Replacing the long-range repulsion in an 11-dot piece of the triangular lattice by a short-range lower bound

The dots, with one orbital each, lie on a triangular grid:

 1   2       3
   4   5   6   7
 8   9      10
  11

The 17 nearest-neighbour bonds are 1–2, 4–5–6–7, 8–9, 1–4, 2–4, 2–5, 3–6, 3–7, 4–8, 4–9, 5–9, 6–10, 7–10, 8–11 and 9–11. The Hamiltonian is H = −t Σ hᵢⱼ + U Σ nᵢ↑nᵢ↓ + Σ Vᵢⱼnᵢnⱼ, where hᵢⱼ = Σσ (c†ᵢσ cⱼσ + h.c.) hops along a bond. Here t = 1 and U = 20, so energies are in units of t. The last sum has each pair of dots once. At r spacings apart, Vᵢⱼ is 4/r rounded to 0.01.

E₀ is the lowest energy of this finite extended Hubbard model with four electrons. How much of the repulsion can a short-range model keep, while staying below it as an operator?

Bounds are rounded outwards (lower ones down, upper ones up), and the uniform repulsion W is rounded down. Errors come from the printed numbers.

Up to one-body terms the repulsion is ½Σᵢⱼ Vᵢⱼnᵢnⱼ, with Vᵢᵢ = U. Some of its rows are:
dot 1: 20.00, 4.00, 1.33, 4.00, 2.31, 1.51, 1.11, 2.31, 2.00, 1.15, 1.51
dot 2: 4.00, 20.00, 2.00, 4.00, 4.00, 2.31, 1.51, 2.00, 2.31, 1.51, 1.51
dot 3: 1.33, 2.00, 20.00, 1.51, 2.31, 4.00, 4.00, 1.15, 1.51, 2.31, 1.11
dot 4: 4.00, 4.00, 1.51, 20.00, 4.00, 2.00, 1.33, 4.00, 4.00, 1.51, 2.31
dot 5: 2.31, 4.00, 2.31, 4.00, 20.00, 4.00, 2.00, 2.31, 4.00, 2.31, 2.00
dot 6: 1.51, 2.31, 4.00, 2.00, 4.00, 20.00, 4.00, 1.51, 2.31, 4.00, 1.51

Put xᵢ = nᵢ − ρᵢ, with ρ = (0.41, 0.27, 0.58, 0.27, 0.13, 0.35, 0.46, 0.33, 0.23, 0.55, 0.42) rounded from the density of H's numerical ground state and adjusted so that Σxᵢ = 0; all eigenvalues below are on such neutral vectors. If V − W is positive semidefinite on them, dropping ½x·(V − W)x can only lower the energy. This is Onsager's argument, and it leaves the repulsion W and a one-body potential. The simpler model's ground state, tried in the full H, also gives an upper bound. A uniform on-site W can be as large as V's least eigenvalue, 14.483, whose charge pattern is (0.18, −0.29, 0.15, −0.24, 0.64, −0.50, 0.02, 0.17, −0.30, 0.15, 0.02). With W = 14.48, the dropped term's mean in H's numerical ground state is spread over V's eigenvectors as follows.

eigenvalue v | ⟨x²⟩ along it | ½(v − 14.48)⟨x²⟩
14.483 | 0.2348 | 0.0004
14.756 | 0.2991 | 0.041
15.199 | 0.4308 | 0.155
15.666 | 0.2983 | 0.177
15.734 | 0.2794 | 0.175
16.517 | 0.2983 | 0.304
17.631 | 0.2580 | 0.406
18.419 | 0.1908 | 0.376
21.435 | 0.0885 | 0.308
25.799 | 0.0227 | 0.128

A small semidefinite program then chooses, for each of two ranges, a W that is positive semidefinite on neutral vectors and makes that mean nearly least, and V − W ⪰ 0 is checked exactly after rounding. The table has each entry where some W isn't 0.

dot or pair | V | W on-site | W up to one bond
1 | 20.00 | 16.45 | 17.53
2 | 20.00 | 14.71 | 17.18
3 | 20.00 | 15.00 | 17.38
4 | 20.00 | 13.50 | 16.09
5 | 20.00 | 12.81 | 16.87
6 | 20.00 | 14.73 | 17.05
7 | 20.00 | 15.23 | 17.89
8 | 20.00 | 15.75 | 17.60
9 | 20.00 | 15.23 | 16.81
10 | 20.00 | 15.04 | 17.24
11 | 20.00 | 15.12 | 18.40
1–2 | 4.00 | 0 | 1.81
1–4 | 4.00 | 0 | 1.02
2–4 | 4.00 | 0 | 1.13
2–5 | 4.00 | 0 | 1.27
3–6 | 4.00 | 0 | 1.44
3–7 | 4.00 | 0 | 1.76
4–5 | 4.00 | 0 | 1.01
4–8 | 4.00 | 0 | 0.98
4–9 | 4.00 | 0 | 0.93
5–6 | 4.00 | 0 | 1.26
5–9 | 4.00 | 0 | 1.21
6–7 | 4.00 | 0 | 1.74
6–10 | 4.00 | 0 | 1.45
7–10 | 4.00 | 0 | 1.70
8–9 | 4.00 | 0 | 1.66
8–11 | 4.00 | 0 | 2.23
9–11 | 4.00 | 0 | 1.84

Each interacting model's energy is certified by Cholesky factorization in every spin sector, in about 0.9 s. The best determinant found, which breaks spin symmetry with |n↑ − n↓| up to 0.79, gives 3.954, which is 0.974 above the last row's upper bound. Errors are measured from that bound, as shares of this correlation energy.

W | largest eigenvalue of V − W | dropped term's mean in H's state | Σ⟨nᵢ↑nᵢ↓⟩ in the simpler model | E₀ ≥ | E₀ ≤ | lower bound's error
none (Hartree) | 25.80 | 19.452 | 0.65 | −25.696 | 19.463 | 2944%
uniform on-site | 11.32 | 2.070 | 0.03 | −0.200 | 3.989 | 326%
on-site | 10.81 | 1.453 | 0.03 | 0.387 | 3.983 | 266%
up to one bond | 4.65 | 0.358 | 0.02 | 2.586 | 3.114 | 40%
all of V | 0.00 | 0.000 | 0.02 | 2.979 | 2.980 | –

A lower bound loses the dropped mean plus whatever the simpler model gains by relaxing: in the row “on-site”, 1.453 + 1.140 = 2.593. Cutting V off in the fluctuations x, while keeping the one-body potential, isn't safe. Taking U alone or U and the bonds' Vᵢⱼ as W leaves least eigenvalues of −5.52 and −5.87 in V − W, and gives energies of about 7.267 and 3.048, both above E₀. The uniform model's lowest state is a triplet, while the full model's is a singlet.